The low levels of LiH₅⁷⁺ as a centred square pyramid

Nucleus 1 (charge 1) is at (0,0,0); nuclei 2–5 (charge 1) are at height z = 0, 1.5 from the z axis, at azimuths 0°, 90°, 180° and 270°; nucleus 6 (charge 3) is at (0,0,1.5). They are held fixed. An electron in ℝ³, at distances r₁, …, r₆ from them, has H = −½Δ − 1/r₁ − … − 1/r₅ − 3/r₆ in atomic units. Which levels lie below −2.42, and in what order?

Bounds are rounded outwards (lower ones down, upper ones up). Gaps come from the printed bounds, as does the estimate's percentage error, which is rounded down.

The point group C₄v makes the sites within {2–5} equivalent. Its 5 symmetry sectors are named here by a function that belongs to each, about the centroid, (s) being the invariant one and φ the azimuth; (x,y) is 2-fold. The second level of (s) is called 2(s). One s orbital on each of the 6 sites spans 3×(s), (x,y) and (x²−y²), and the 18 p orbitals span 4×(s), 5×(x,y), (xy), 2×(x²−y²) and (sin 4φ).

Charge 3 alone has shells at −9/2, −9/8 and −1/2, and the others add −2.55 at its site. First-order perturbation theory within each shell is uncertified, and its states needn't resemble the true ones. Matched to each sector's levels by rank, it puts 1(s) near −7.052, 2(s) near −4.246, 1(x,y) near −3.384, 3(s) near −2.831, 4(s) near −2.248, 2(x,y) near −2.204, 1(x²−y²) near −2.020, 5(s) near −1.985 and 1(xy) near −1.978.

By Birman–Schwinger, the levels below −(2.2)²/2 are as many as the eigenvalues above 2.2 of Σ ZᵢPᵢₙ/n, where Zᵢ is site i's charge and Pᵢₙ projects on its shell n of Sturmians (hydrogen orbitals with exponent 2.2) in the inner product of −½Δ + 2.42. Past shell N, replacing 1/n by 0 can only lower that count, and by 1/(N+1) only raise it. The larger count is finite once 8/(N+1) < 2.2, from N = 3 on. Interval arithmetic gives these numbers of levels in each sector, and of states in all:
N | (s) | (x,y) | (xy) | (x²−y²) | others | states | time
2 | ≥2 | ≥0 | ≥0 | ≥0 | ≥0 | ≥2 | 10 ms
3 | 2–10 | 1–7 | 0–2 | 0–3 | 0 | 4–29 | 40 ms
4 | 3–5 | 1–2 | 0–1 | 0–1 | 0 | 5–11 | 50 ms
6 | 5 | 2 | 1 | 1 | 0 | 11 | 0.1 s
So exactly 11 states, not counting spin, lie below −2.42.

Moving the exponent from 2.2 until a count changes encloses each level E.
level | N=4 (0.3 s) | N=8 (0.7 s) | N=12 (4.9 s) | functions | last gap/(−E)
1(s) | [−8.14, −5.85] | [−7.27, −6.85] | [−7.16, −7.00] | 612 | 2%
2(s) | [−4.97, −4.27] | [−4.820, −4.743] | [−4.799, −4.771] | 612 | 0.6%
3(s) | [−3.49, −2.56] | [−3.212, −3.160] | [−3.195, −3.178] | 612 | 0.5%
4(s) | [−3.34, −2.31] | [−3.07, −2.96] | [−3.032, −2.997] | 612 | 1%
5(s) | [−3.04, −1.83] | [−2.73, −2.58] | [−2.685, −2.637] | 612 | 2%
1(x,y) | [−3.99, −3.44] | [−3.905, −3.884] | [−3.8996, −3.8942] | 972 | 0.1%
2(x,y) | [−3.21, −2.16] | [−2.951, −2.906] | [−2.941, −2.929] | 972 | 0.4%
1(xy) | [−2.69, −2.00] | [−2.6120, −2.6057] | [−2.61100, −2.61013] | 444 | 0.03%
1(x²−y²) | [−3.28, −2.27] | [−3.059, −3.017] | [−3.047, −3.034] | 522 | 0.4%
Of 25 pairs of levels in different sectors, these columns order 12, 23 and 25. N = 12 proves 1(s) < 2(s) < 1(x,y) < 3(s) < 1(x²−y²) < 4(s) < 2(x,y) < 5(s) < 1(xy).

The first excitation, to 2(s), costs between 2.20 and 2.39. The first-order estimate wrongly puts 4(s) below 1(x²−y²) and 2(x,y) below 1(x²−y²). The estimate −2.020 for 1(x²−y²) is at least 33% too high.

With all lengths times 2, N = 12 gives 1(s) in [−6.01, −5.48], 2(s) in [−2.942, −2.911], 1(x,y) in [−2.471, −2.448], 3(s) in [−2.431, −2.341], 1(x²−y²) in [−2.139, −2.111], 4(s) in [−2.258, −2.182], 2(x,y) in [−2.219, −2.184], 5(s) in [−2.134, −2.063] and 1(xy) in [−1.8081, −1.8062]. So on the way 1(x²−y²) crosses 4(s) and 1(x²−y²) crosses 2(x,y).